Rotational levels of ⁹Be³⁵Cl up to J = 80

For the ²Σ⁺ state of ⁹Be³⁵Cl, with electron spin ignored, let ρ = r/(1.824 Å) > 0 be the scaled bond length and z = 1 − 1/ρ. At rotational quantum number J, in cm⁻¹,

H_J = 0.7071(−d²/dρ² + J(J + 1)/ρ²) + V, V = 238700z² − 176000z³ − 143000z⁴ − 60000z⁵ + 2200000z⁶.

The constant B = 0.7071 belongs to the reduced mass 7.1655 u. V was fitted to CCSD(T)/def2-TZVPP energies from 1.56 to 2.27 Å (rms error 3 cm⁻¹ about its unrounded minimum) and made to keep a single well outside that range; the rounded numbers define H_J.

Bound the lowest eigenvalue E(J) for J ≤ 80, and the rotational constant B₀ = 0.7071⟨1/ρ²⟩ of the J = 0 state. All claims are about this model, not about experiment.

Bounds, including the coefficients of linear ones, the range of B₀'s percentage change and any figure marked "at least", are rounded outwards (lower ones down, upper ones up). Gaps and percentages come from the printed numbers.

By Sturm's theorem V ≥ 189100(z − 0.00023)² − 0.05 for all z < 1. The right side is Kratzer's potential, 189100/ρ² − 378113/ρ + 189013. Its 1/ρ² term joins the centrifugal one, leaving a Coulomb problem at any J. With g = 189100/0.7071 = 267430.349 and n = ½ + √(g + (J + ½)²),

E(J) ≥ 189100·0.99977²·(1 − g/n²) − 0.05.

At J = 0, n = 517.636925 and E ≥ 365.0; at J = 80, n = 523.864691 and E ≥ 4823.7. The curve 188000z², also under V and with its own g = 265874.699, gives a lower bound β on the next level when n is raised by 1.

Trial functions ρ^p exp(−bρ) have rational moments. For J = 0 take p = 581.55 and b = 580, so that (1163.1 − k)⟨zᵏ⁺¹⟩ = (3.1 − 2k)⟨zᵏ⟩ + k⟨zᵏ⁻¹⟩ and ⟨z⟩ = 0.00267, ⟨z²⟩ = 0.000863034, ⟨z³⟩ = 3.92×10⁻⁶, ⟨z⁴⟩ = 2.22×10⁻⁶, ⟨z⁵⟩ = 4.14×10⁻⁹ and ⟨z⁶⟩ = 9.57×10⁻⁹. The kinetic energy is 0.7071·580²/1162.1 = 204.688 and ⟨V⟩ = 206.006 − 0.690 − 0.318 − 0.0002 + 0.021. The sum ε, rounded up below, is an upper bound, and with the variance σ² Temple's lower bound is ε − σ²/(β − ε).

J | Kratzer's bound | p | b | ε | σ² | β | Temple's bound
0 | 365.0 | 581.55 | 580 | 409.71 | 118 | 1089.2 | 409.53
20 | 660.6 | 580.3 | 578 | 704.99 | 119 | 1383.1 | 704.81
40 | 1513.8 | 578.4 | 574 | 1558.53 | 121 | 2231.7 | 1558.34
60 | 2909.5 | 576.8 | 569 | 2958.11 | 120 | 3619.9 | 2957.91
80 | 4823.7 | 572.6 | 560 | 4883.63 | 124 | 5523.6 | 4883.43

At J = 80 the gap between the bounds, relative to the rotational energy 4474, is 1.3% with Kratzer's curve (200 ms) and 0.0045% with Temple's (70 ms, given β). Mixing in the powers ρ^(p−2) to ρ^(p+2) gives [4883.574383, 4883.574454], or 1.6×10⁻⁶% (4 ms, given β, p and b), and with ρ^(p−4) to ρ^(p+4) the gap is 2.2×10⁻⁸% (6 ms). Those nine functions give 409.658272 ≤ E(0) ≤ 409.658273, 704.937984 ≤ E(20) ≤ 704.937985, 1558.471303 ≤ E(40) ≤ 1558.471304, 2958.049533 ≤ E(60) ≤ 2958.049535 and 4883.574444 ≤ E(80) ≤ 4883.574445.

H_J is linear in λ = J(J + 1), so E is a minimum of linear functions and concave in λ. It lies above the chord from λ = 0 to 6480, and below the line given by the J = 0 trial function, whose ⟨1/ρ²⟩ is 1160²/(1163.1·1162.1). For all 81 values of J at once,

409.658 + 0.690419λ ≤ E(J) ≤ 409.71 + 0.703941λ.

At J = 40 (λ = 1640) this reads 1541.94516 ≤ E ≤ 1564.17324. The chord loses 17 there, against 45 for Kratzer's curve.

B₀ is the slope at λ = 0, so it lies between the slopes of the chords on either side. The operator is just as well defined for the unphysical λ = ±¼. Thirteen functions give E ≥ 409.48229121 at λ = −¼, E ≤ 409.65827293 at 0 and E ≥ 409.83425436 at ¼, so 0.7039257 ≤ B₀ ≤ 0.7039269. Zero-point motion thus changes the rotational constant of ⁹Be³⁵Cl by −0.4490% to −0.4487%. Dunham's first-order estimate, with ω = 2√(0.7071·238700) and a₁ = −176000/238700 − 2, is B + 3B²(1 + a₁)/ω = 0.70392848, too high by at least 1.5×10⁻⁶.

Concavity also makes the rigid rotor E(0) + B₀λ an upper bound. Its certified excess, beside the usual centrifugal estimate (0.7071²/238700)λ², is:

J | excess | estimate
20 | [0.36908, 0.36959] | 0.369494
40 | [5.6251, 5.6271] | 5.63374
60 | [27.9767, 27.9812] | 28.0590
80 | [87.5223, 87.5302] | 87.955

At J = 80 the estimate is too high by at least 0.42.

Gaps and ratios use the printed bounds unless stated. Intermediate decimals and uncertified values are each rounded from full precision.